A sum of squares for the XY model in a field on an infinite chain

Each site has a spin ½ with Pauli matrices X, Y, Z, and a string is a product of these. H is the sum of h over all shifts of the site numbers. Enclose the ground-state energy per site, e₀, for
  (a) h = −X₁X₂ − Y₁Y₂ − 5X₁
  (b) h = X₁X₂ + 3Y₁Y₂ − 3Z₁

Bounds are rounded outwards (lower ones down, upper ones up). Unless stated otherwise, percentages come from the rounded numbers as printed.

(a) Giving each term its own lowest eigenvalue, e₀ ≥ −7. The aim is to write the energy as a constant plus squares A†A, whose means cannot be negative. H is unchanged by shifts. Average the ground state over them, and write ≃ between operators that then have equal means. In A†A, two strings with real coefficients leave a cross term only if they commute, and a relative factor i reverses that. Take
  A₁ = 10X₂X₃ − 10X₃ + iY₂Z₃ − iY₁Z₂X₃
    A₁†A₁ = 202 − 200X₂ − 20Y₁Y₂ − 20Y₂Y₃ + 2Y₁X₂Y₃ ≃ 202 − 200X₁ − 40Y₁Y₂ + 2Y₁X₂Y₃
  A₂ = 2X₂ − 2X₃ − Y₁Y₃
    A₂² = 9 − 8X₂X₃ − 4Y₁X₂Y₃ ≃ 9 − 8X₁X₂ − 4Y₁X₂Y₃
Let W = 2A₁†A₁ + A₂², and compare it with the energy term by term:
operator | coefficient in W | in 80h
X₁X₂ | −8 | −80
Y₁Y₂ | 2·(−40) = −80 | −80
X₁ | 2·(−200) = −400 | −400
Y₁X₂Y₃ | 2·2 − 4 = 0 | 0
1 | 2·202 + 9 = 413 | 0
So 80h ≃ W − 413 − 72X₁X₂. As ⟨W⟩ ≥ 0 and no string's mean exceeds 1 in size, e₀ ≥ (−413 − 72)/80 = −97/16 = −6.0625.

For an upper bound, take the state with X₁ = X₂ = 1, repeated every two sites. Only products of the fixed strings have nonzero means, so ⟨X₁X₂⟩ = ⟨X₂X₃⟩ = 1, ⟨Y₁Y₂⟩ = ⟨Y₂Y₃⟩ = 0. The terms of h and of its shift by 1 give e₀ ≤ [−1 − 5 − 1 − 5]/2 = −6.

Hence −6.0625 ≤ e₀ ≤ −6, a gap of 1.0% of the trial energy's depth below the spectrum's mean (at 0). A ring of 12 sites gives −6.042 (uncertified). Of the unrounded lower bound's slack in that ring, in shares rounded to add up, the squares in turn hold 7%, 63%, and the leftover terms 30%.

(b) Term by term, e₀ ≥ −7. Average as before. Take
  A₁ = 10X₁X₂ + 5Z₂ + 6iX₁Y₂ − 12Z₁Z₂ + X₁X₃
    A₁†A₁ = 306 − 120Z₂ + 240Y₁Y₂ + 20X₂X₃ + 60X₁X₂ − 120Z₁ + 10X₁Z₂X₃ ≃ 306 − 240Z₁ + 240Y₁Y₂ + 80X₁X₂ + 10X₁Z₂X₃
Let W = A₁†A₁:
operator | in W | in 80h
X₁X₂ | 80 | 80
Y₁Y₂ | 240 | 240
Z₁ | −240 | −240
X₁Z₂X₃ | 10 | 0
1 | 306 | 0
So 80h ≃ W − 306 − 10X₁Z₂X₃. Thus e₀ ≥ (−306 − 10)/80 = −3.95.

For an upper bound, take these blocks side by side (unnormalized, with Z = 1 on ↑), repeated every two sites:
  5|↑⟩ + 3i|↓⟩ on site 1, with ⟨X₁⟩ = 0, ⟨Y₁⟩ = 15/17, ⟨Z₁⟩ = 8/17
  5|↑⟩ − 3i|↓⟩ on site 2, with ⟨X₂⟩ = 0, ⟨Y₂⟩ = −15/17, ⟨Z₂⟩ = 8/17
A term's mean is the product of its parts' means in the blocks. The terms of h and of its shift by 1 give e₀ ≤ [3·(15/17)·(−15/17) − 3·(8/17) + 3·(−15/17)·(15/17) − 3·(8/17)]/2 = −1083/289 ≤ −3.7474.

Hence −3.95 ≤ e₀ ≤ −3.7474, a gap of 5.4% of the trial energy's depth below the spectrum's mean (at 0). A ring of 12 sites gives −3.757.